Does a stack of four dielectric layers reflect at every angle up to 45°?

An infinite stack of period 1 has thicknesses d = 0.3, 0.1, 0.3 and 0.3 and permittivities ε = 10, 5, 4 and 20. Let ν be the period over the vacuum wavelength, and λ = (2πν)². Light that has angle θ in vacuum obeys −(p u′)′ = λ w u, with p = 1 and w = ε − sin²θ for TE waves, or p = 1/ε and w = 1 − sin²θ/ε for TM waves. The first gap runs from ν₁ to ν₂. Is any frequency in it for both polarizations and all θ ≤ 45°?

Bounds are rounded outwards (lower ones down, upper ones up). Percentages come from the printed numbers.

As θ grows w falls, so by min–max every edge rises, and only ν₂ at 0° and ν₁ at 45° matter. At 0° the two polarizations have the same bands, so start there with TE. The edges are the two lowest antiperiodic eigenvalues λⱼ = 1/xⱼ, and by Hadamard's theorem the period's transfer matrix has (2 + tr T)/4 = Π(1 − λxⱼ). A layer with r = d/p, m = wd and φ² = λrm multiplies (u, pu′) by [[cos φ, r sin φ/φ], [−λm sin φ/φ, cos φ]]. The running product T is a power series with exact rational coefficients, shown here cut short and rounded:

through layer | r | m | T₁₁ | T₁₂ | T₂₁ | T₂₂
1 | 0.3 | 3 | 1 − 0.45λ + 0.03375λ² | 0.3 − 0.045λ | −3λ + 0.45λ² | 1 − 0.45λ + 0.03375λ²
2 | 0.1 | 0.5 | 1 − 0.775λ + 0.092604λ² | 0.4 − 0.098333λ | −3.5λ + 0.75417λ² | 1 − 0.625λ + 0.068854λ²
3 | 0.3 | 1.2 | 1 − 2.005λ + 0.52675λ² | 0.7 − 0.37583λ | −4.7λ + 2.3862λ² | 1 − 1.285λ + 0.33355λ²
4 | 0.3 | 6 | 1 − 4.315λ + 3.6051λ² | 1 − 1.4813λ | −10.7λ + 20.446λ² | 1 − 6.385λ + 5.1401λ²

The full, unrounded product has
(2 + tr T)/4 ≈ 1 − 2.675 λ + 2.186290 λ² − 0.7083736 λ³ + 0.1226784 λ⁴ − 0.01321261 λ⁵ + …

The xⱼ are the Green's operator's eigenvalues, all positive, and Newton's identities give its traces sₙ = Σ xⱼⁿ:
s₁ = Σr Σm/4 = 1×10.7/4 = 2.675
s₂ ≈ 2.675 s₁ − 2.186290 × 2 ≈ 2.783045
s₃ ≈ 2.675 s₂ − 2.186290 s₁ + 0.7083736 × 3 ≈ 3.721440
s₄ ≈ 2.675 s₃ − 2.186290 s₂ + 0.7083736 s₁ − 0.1226784 × 4 ≈ 5.274494
s₅ ≈ 2.675 s₄ − 2.186290 s₃ + 0.7083736 s₂ − 0.1226784 s₁ + 0.01321261 × 5 ≈ 7.682458

Since x₁ ≤ s₁, ν₁ ≥ 0.0973 (Lyapunov, Krein). The ratio sₙ/sₙ₋₁ bounds x₁ from below, being a weighted mean of the xⱼ. Likewise the roots of (s₃ − xs₂)(s₅ − xs₄) = (s₄ − xs₃)² are Ritz values, and bound x₁ and x₂ from below. From these s₂ to s₅, x² − 2.11064x + 0.927089 ≈ 0, so x₁ ≥ 1.4873 and x₂ ≥ 0.623. Each leaves less of s₅ for the other: x₁⁵ + x₂⁵ ≤ s₅, with x₂ ≤ x₁, gives x₁ ≤ 1.4998 and x₂ ≤ 0.835. The exact traces confirm all four. Without rounding, in terms of ν = 1/(2π√x), and ending at other traces, against a true gap of about 0.057622 (uncertified, from the roots of 2 + tr T):

last trace | ν₁ | ν₂ | share of the gap proved
1 | ≥ 0.0973 | ≥ 0.137 | none
2 | [0.123, 0.157] | ≥ 0.146 | none
3 | [0.1278, 0.1377] | ≥ 0.151 | 23.1%
4 | [0.1292, 0.1328] | [0.158, 0.312] | 43.7%
5 | [0.12995, 0.13051] | [0.174, 0.202] | 75.5%
6 | [0.130111, 0.130158] | [0.1845, 0.1898] | 94.3%
7 | [0.1301257, 0.1301293] | [0.18719, 0.18805] | 99.0%
8 | [0.1301268, 0.1301271] | [0.18765, 0.18780] | 99.8%
9 | [0.1301269, 0.1301270] | [0.187734, 0.187757] | 99.97%

For TM at 45°:

through layer | r | m | T₁₁ | T₁₂ | T₂₁ | T₂₂
1 | 3 | 0.285 | 1 − 0.4275λ + 0.030459λ² | 3 − 0.4275λ | −0.285λ + 0.0406125λ² | 1 − 0.4275λ + 0.030459λ²
2 | 0.5 | 0.09 | 1 − 0.5925λ + 0.0615375λ² | 3.5 − 0.7125λ | −0.375λ + 0.086175λ² | 1 − 0.72λ + 0.0806625λ²
3 | 1.2 | 0.2625 | 1 − 1.2λ + 0.28603λ² | 4.7 − 2.1908λ | −0.6375λ + 0.31455λ² | 1 − 1.7963λ + 0.43346λ²
4 | 6 | 0.2925 | 1 − 5.9025λ + 4.4735λ² | 10.7 − 18.848λ | −0.93λ + 1.3105λ² | 1 − 4.0485λ + 3.1809λ²

The full, unrounded product has
(2 + tr T)/4 ≈ 1 − 2.48775 λ + 1.91360 λ² − 0.584294 λ³ + 0.0953707 λ⁴ − 0.00968056 λ⁵ + …

s₁ = Σr Σm/4 = 10.7×0.93/4 = 2.48775
s₂ ≈ 2.48775 s₁ − 1.91360 × 2 ≈ 2.36170
s₃ ≈ 2.48775 s₂ − 1.91360 s₁ + 0.584294 × 3 ≈ 2.86764
s₄ ≈ 2.48775 s₃ − 1.91360 s₂ + 0.584294 s₁ − 0.0953707 × 4 ≈ 3.68672
s₅ ≈ 2.48775 s₄ − 1.91360 s₃ + 0.584294 s₂ − 0.0953707 s₁ + 0.00968056 × 5 ≈ 4.87519

From these s₂ to s₅, x² − 1.9471x + 0.80317 ≈ 0, so x₁ ≥ 1.3538 and x₂ ≥ 0.593. Then x₁ ≤ 1.3687 and x₂ ≤ 0.801. The exact traces confirm all four. Without rounding, in terms of ν = 1/(2π√x), and ending at other traces, against a true gap of about 0.05534:

last trace | ν₁ | ν₂ | share of the gap proved
1 | ≥ 0.100 | ≥ 0.142 | none
2 | [0.128, 0.164] | ≥ 0.152 | none
3 | [0.133, 0.145] | ≥ 0.157 | 21.7%
4 | [0.1352, 0.1395] | [0.163, 0.326] | 42.5%
5 | [0.13604, 0.13679] | [0.177, 0.207] | 72.7%
6 | [0.136257, 0.136325] | [0.1883, 0.1938] | 93.9%
7 | [0.1362789, 0.1362843] | [0.19107, 0.19194] | 99.0%
8 | [0.1362806, 0.1362812] | [0.19153, 0.19167] | 99.8%
9 | [0.1362808, 0.1362809] | [0.191607, 0.191629] | 99.97%

So ν₁ at 45° lies in [0.1362808, 0.1362809] for TM, and nine traces likewise put it in [0.13235, 0.13236] for TE, against [0.187734, 0.187757] for ν₂ at 0°. Hence 0.1362809 < ν < 0.187734 is in the gap throughout, which is 89% of the gap proved at 0°.